The saturation field of the two-orbital Kanamori model on the square lattice of columnar dimers

Spin-½ electrons move on an infinite two-dimensional lattice with sites A and B in each cell. Each site i also has a second orbital, labelled i′. Each cell's bonds, with the far end's cell offset in brackets, are of three types:
  α (dimers): A–B, with t = 1, t′ = 0.5
  β (between dimers): B–A(1,0), with t = 0.7, t′ = 0.35
  γ (between dimers): A–A(0,1), B–B(0,1), with t = 0.7, t′ = 0.35
Each site has four bonds.

  H = Σ_bonds [−t T_ij − t′ T_i′j′] + Σ_sites [U d_i + U₂ d_i′ + ε′ n_i′ + U′ n_i n_i′ − J_H(2 S_i·S_i′ + (1/2) n_i n_i′ − P_ii′)],

with T_ij = Σ_σ (c†_iσ c_jσ + h.c.), n_i = n_i↑ + n_i↓, d_i = n_i↑ n_i↓, S_i the spin at i and P_ij = c†_i↑ c†_i↓ c_j↓ c_j↑ + h.c. Here U = 8, U₂ = 8, ε′ = 1, U′ = 6.4 and J_H = 0.8. There are n = 2 electrons per site, or 4 per cell. A field adds −ω times the total Sᶻ. What is the least ω = ω_c at which the state with all spins up is a ground state?

Bounds are rounded outwards (lower ones down, upper ones up), and Lanczos's values of Δ up. Percentages come from the printed bounds.

A lower bound on ω_c. The polarized state cannot hop, and is an eigenstate of H with energy 6.6 per site. If one flipped spin changes H by Δ, a dilute gas of them wins for ω < −Δ. Apply 2 S⁻_A + S⁻_A′ − 2 S⁻_B − S⁻_B′, summed over the cells R with phase exp(ik·R) at k = (0, π). Lanczos's recursion from this state has the diagonal elements 0.16, ≈8.9332, ≈8.9241, ≈8.7933, ≈8.7102 and squared couplings 8.6284, ≈11.125, ≈9.1471, ≈10.543. Numbers marked ≈ are rounded from exact fractions, which the later steps use. Two vectors give Δ ≤ −0.7326, and further ones −0.8394, −0.8521 and −0.8539.
A larger basis has every configuration, up to translation, that H reaches in a few steps from a flip within one site. With 104 of them, the lowest Δ is about −0.452 at k = (0, 0), −0.644 at (0, π/2), −0.840 at (0, π), −0.627 at (2π/3, 2π/3), −0.295 at (π, 0), −0.471 at (π, π/2) and −0.653 at (π, π). At k = (0, π) the proved bounds are:
steps | configurations | ω_c is at least
1 | 40 | 0.7368
2 | 104 | 0.8401
3 | 200 | 0.8525
4 | 328 | 0.8540
6 | 680 | 0.8543
The flip can also fall apart. A hole at k = (0, π) changes H by at most −8.7000, and a distant down electron at k = (0, 0) by at most 11.3000, which together prove nothing.

An upper bound. Spread the terms of one cell of H − ωSᶻ − μ Σ (n_i + n_i′) over equivalent places in a cluster operator h, or in several (I, II, …). The whole is then a positive sum of symmetric copies of these, so if all spins up is lowest in each, it is an exact ground state. The table has the least ω for which this was proved, with each type of term's total shared equally and with the shares optimized. In equal sharing, each of several clusters counts once for every symmetric copy that it has per cell. All sites are equivalent. Sites are named by position, so B10 is site B of cell (1,0).
row | sites | bonds | equal weights | optimized | excess over 0.8543 | seconds
(a) | A00 B00; B00 A10; A00 A01 | 1α; 1β; 1γ | 4.266 | 2.760 | 223% | 0.3
(b) | A00 B00 A01; A00 B00 A10 | 1α 1γ; 1α 1β | 3.115 | 2.003 | 134% | 5

Row (b) is best, and equal weights reach only 3.115. Result: 0.8543 ≤ ω_c ≤ 2.003. So no larger complex can lie more than 1.1487 per flip below the best of the trial states. The upper bound comes from row (b), by a separate certificate that is not shown.